Coupled CH₃ tops in 2,2-dimethyl-1,3-dioxolane

In 2,2-dimethyl-1,3-dioxolane (SMILES CC1(C)OCCO1), in one puckered conformation, top 1 is a CH₃ on C and top 2 a CH₃ on C. Let φᵢ be top i's angle from the potential's minimum, right-handed about the bond that points out to it. With pᵢ = −i∂/∂φᵢ, yᵢ = 1 − cos 3φᵢ and sᵢ = sin 3φᵢ, the model on the torus is, in cm⁻¹,

H = 5.33p₁² + 5.33p₂² − 0.03p₁p₂ + 600y₁ + 600y₂ + 106y₁y₂ − 79s₁s₂.

The potential was fitted to MP2/def2-TZVP energies of relaxed structures (rms error 80 cm⁻¹), and the kinetic terms come from the moments of inertia; the rounded numbers define H. Each pᵢ is conserved modulo 3. Let E(σ₁,σ₂) be the lowest level with pᵢ ≡ σᵢ, and bound E(0,0), E(1,0), E(1,1) and E(1,−1) well enough to order them. All claims are about this model, not about experiment.

Bounds, including derived ones and the separated tops' levels, are rounded outwards (lower ones down, upper ones up), unless marked ≈. The percentage comes from the printed numbers.

First separate the tops, using −0.03p₁p₂ ≥ −0.015(p₁² + p₂²), 106y₁y₂ ≥ 0 and −79s₁s₂ ≥ −39.5(s₁² + s₂²). Then H ≥ h₁ + h₂, with h₁ = 5.315p₁² + 600y₁ − 39.5s₁² and h₂ the same for top 2. Plane waves with a bounded tail give their two lowest levels from below: h₁ has 109.809 and 325.32 for σ = 0, and 109.809 and 325.319 for σ = ±1. The sum of the two tops' lowest levels bounds a sector's lowest level. The smaller sum with one top excited, β, bounds its next level.

sector | separable bound | β
(0,0) | 219.618 | 435.129
(1,0) | 219.618 | 435.128
(1,1) | 219.618 | 435.128
(1,−1) | 219.618 | 435.128

Against the upper bound E(0,0) ≤ 234.445259 found below, this is 14.8 too low (6.3% of E(0,0), in 300 ms), whereas the product state closest to the last Ritz vector below gives E(0,0) ≤ 234.82, 0.37 higher. Switching on one coupling at a time (uncertified), −0.03p₁p₂ moves the level by −0.00023 and leaves a slack of 0.32; 106y₁y₂ moves the level by 1.0 and leaves a slack of 1.0; −79s₁s₂ moves the level by −0.40 and leaves a slack of 13.

In waves with pᵢ = σᵢ + 3kᵢ, the diagonal is the kinetic energy plus 1306, and the elements for a step in (p₁, p₂) are −353 for ±(3, 0), −353 for ±(0, 3), 46.25 for ±(3, 3) and 6.75 for ±(3, −3). Keep |kᵢ| ≤ M. The Ritz vector's mean and variance, evaluated exactly, go into Temple's inequality with β. In the table it first beats the separable bound at M = 3, where it is 236.91 − 2709.0/(435.129 − 236.91) ≈ 223.2 for E(0,0). Differences between sectors are taken before the levels' bounds are rounded.

M | E(0,0) | E(1,0) − E(0,0) | E(1,1) − E(1,−1) | time
1 | [−2945, 407] | [−3959, 3356] | [−4836, 4849] | 8 ms
2 | [148, 261] | [−115, 115] | [−123, 123] | 10 ms
3 | [223, 237] | [−15, 15] | [−17, 17] | 20 ms
4 | [233.61, 234.57] | [−1.2, 1.0] | [−1.5, 1.5] | 40 ms
5 | [234.414, 234.449] | [−0.046, 0.036] | [−0.07, 0.07] | 60 ms
6 | [234.44463, 234.44531] | [−0.0011, 0.0008] | [−0.0015, 0.0015] | 80 ms
7 | [234.445251, 234.445260] | [−0.9×10⁻⁵, 1.3×10⁻⁵] | [−2.0×10⁻⁵, 2.0×10⁻⁵] | 100 ms
8 | [234.445258, 234.445259] | [4.27×10⁻⁶, 4.45×10⁻⁶] | [−1.7×10⁻⁷, 1.7×10⁻⁷] | 200 ms
9 | [234.445258, 234.445259] | [4.3811×10⁻⁶, 4.3821×10⁻⁶] | [−10×10⁻¹⁰, 10×10⁻¹⁰] | 300 ms
10 | [234.445258, 234.445259] | [4.3817×10⁻⁶, 4.3818×10⁻⁶] | [−3.6×10⁻¹², 3.5×10⁻¹²] | 300 ms
11 | [234.445258, 234.445259] | [4.3817×10⁻⁶, 4.3818×10⁻⁶] | [−7.0×10⁻¹⁴, −5.0×10⁻¹⁴] | 400 ms
12 | [234.445258, 234.445259] | [4.3817×10⁻⁶, 4.3818×10⁻⁶] | [−6.0140×10⁻¹⁴, −6.0103×10⁻¹⁴] | 500 ms
13 | [234.445258, 234.445259] | [4.3817×10⁻⁶, 4.3818×10⁻⁶] | [−6.0122×10⁻¹⁴, −6.0121×10⁻¹⁴] | 700 ms

The sign of E(1,0) − E(0,0) is fixed at M = 8 and the sign of E(1,1) − E(1,−1) is fixed at M = 11. The last row's bounds also put E(1,1) − E(1,0) in [4.3817×10⁻⁶, 4.3818×10⁻⁶], so the order in 2,2-dimethyl-1,3-dioxolane is E(0,0) < E(1,0) < E(1,1) < E(1,−1). The splitting E(1,0) − E(0,0) is 131.36 to 131.37 kHz. For independent tops the splittings would add; here the mean of E(1,±1) departs from that by an amount in [2.53×10⁻¹³, 2.54×10⁻¹³]. Alone, and uncertified, −0.03p₁p₂ would make E(1,1) − E(1,−1) equal to −1.9×10⁻¹⁴, and −79s₁s₂ to 3.9×10⁻¹⁵.

Gaps and ratios use the printed bounds unless stated. Intermediate decimals and uncertified values are each rounded from full precision. The conclusions use the row M = 13.